Inner projections for two charged anyons with statistics parameter 2/5 in a trap

Two anyons in a plane gain the phase exp(iπα), α = 2/5, on exchange, and their wavefunction vanishes at contact. They have H = ½(p₁² + p₂² + r₁² + r₂²) + V in oscillator units, with V = 3/r at distance r. E is the second level with relative angular momentum α and an unexcited centre of mass.

Bounds are rounded outwards (lower ones down, upper ones up). Gaps come from the printed numbers.

Write the state as f(r) times the free r^(2/5) exp(−r²/4). On f, H = 12/5 + K + V, and means ⟨…⟩ have the weight r^(9/5) exp(−r²/2). Here Krᵏ = k rᵏ − k(k + 4/5) rᵏ⁻², so Kr = −(9/5)/r + r and Kr² = −28/5 + 2r². Its levels are 0, 2, 4, 6, … ⟨Krᵏ⟩ = 0 and ⟨r⟩ = μ = √2 Γ(19/10)/Γ(7/5) ≈ 1.532963 give ⟨r⁻¹⟩ = (5/9)μ, ⟨r²⟩ = 14/5, ⟨r³⟩ = (19/5)μ, ⟨r⁴⟩ = 336/25 and ⟨r⁵⟩ = (551/25)μ.

Schwarz's inequality gives V ≥ |g⟩⟨g|/⟨g²/V⟩ for any g. Choosing g = (K − ε)f makes this weaker repulsion solvable: it lifts as many of K's levels above ε as the quadratic form G = ⟨fg⟩ + ⟨g²/V⟩ has negative directions. Try f = 1 − (5/14)r², with Kf = 2 − (5/7)r² and 1/V = r/3:
⟨f²⟩ = ⟨1 − (5/7)r² + (25/196)r⁴⟩ = 1 − 2 + 12/7 = 5/7
⟨rf²⟩ = ⟨r − (5/7)r³ + (25/196)r⁵⟩ = μ − (19/7)μ + (551/196)μ = (215/196)μ.
So G ≈ 0.56052(ε − 2)² − 0.71429(ε − 2), negative from 2.000 to 3.274. Hence E − 12/5 ≥ 3.274.

At ε = 3.766, one of two levels must be lifted:
f = 1 + 1.152r − 0.8088r²
g = −2.0736/r + 0.76328 − 3.186432r + 1.4283408r²
⟨fg⟩ ≈ ⟨−2.0736/r − 1.6255072 − 0.63000576r − 2.8597697r² + 4.2226348r³ − 1.155242r⁴⟩ ≈ −3.293126
⟨g²/V⟩ ≈ ⟨1.4332723/r − 1.0551583 + 4.5991224r − 3.5959649r² + 4.1112656r³ − 3.0342072r⁴ + 0.68005248r⁵⟩ ≈ 3.293092.
G ≈ −0.000034 < 0, so E − 12/5 ≥ 3.766. Bazley's projection on 2, 3, 4, 8 and 16 of K's eigenfunctions gives 3.693, 3.751, 3.767, 3.787 and 3.7957.

Building f from the first n of 1, r, r², …, with Rayleigh–Ritz in the same, encloses E − 12/5. Gaps are relative to V's shift of this level, about 1.80.
n | lower | upper | gap | time
3 | 3.76 | 3.95 | 11% | 10 ms
4 | 3.7996 | 3.8049 | 0.29% | 10 ms
6 | 3.803091396 | 3.803091444 | 2.7×10⁻⁶% | 20 ms
So 6.203091396 ≤ E ≤ 6.203091444.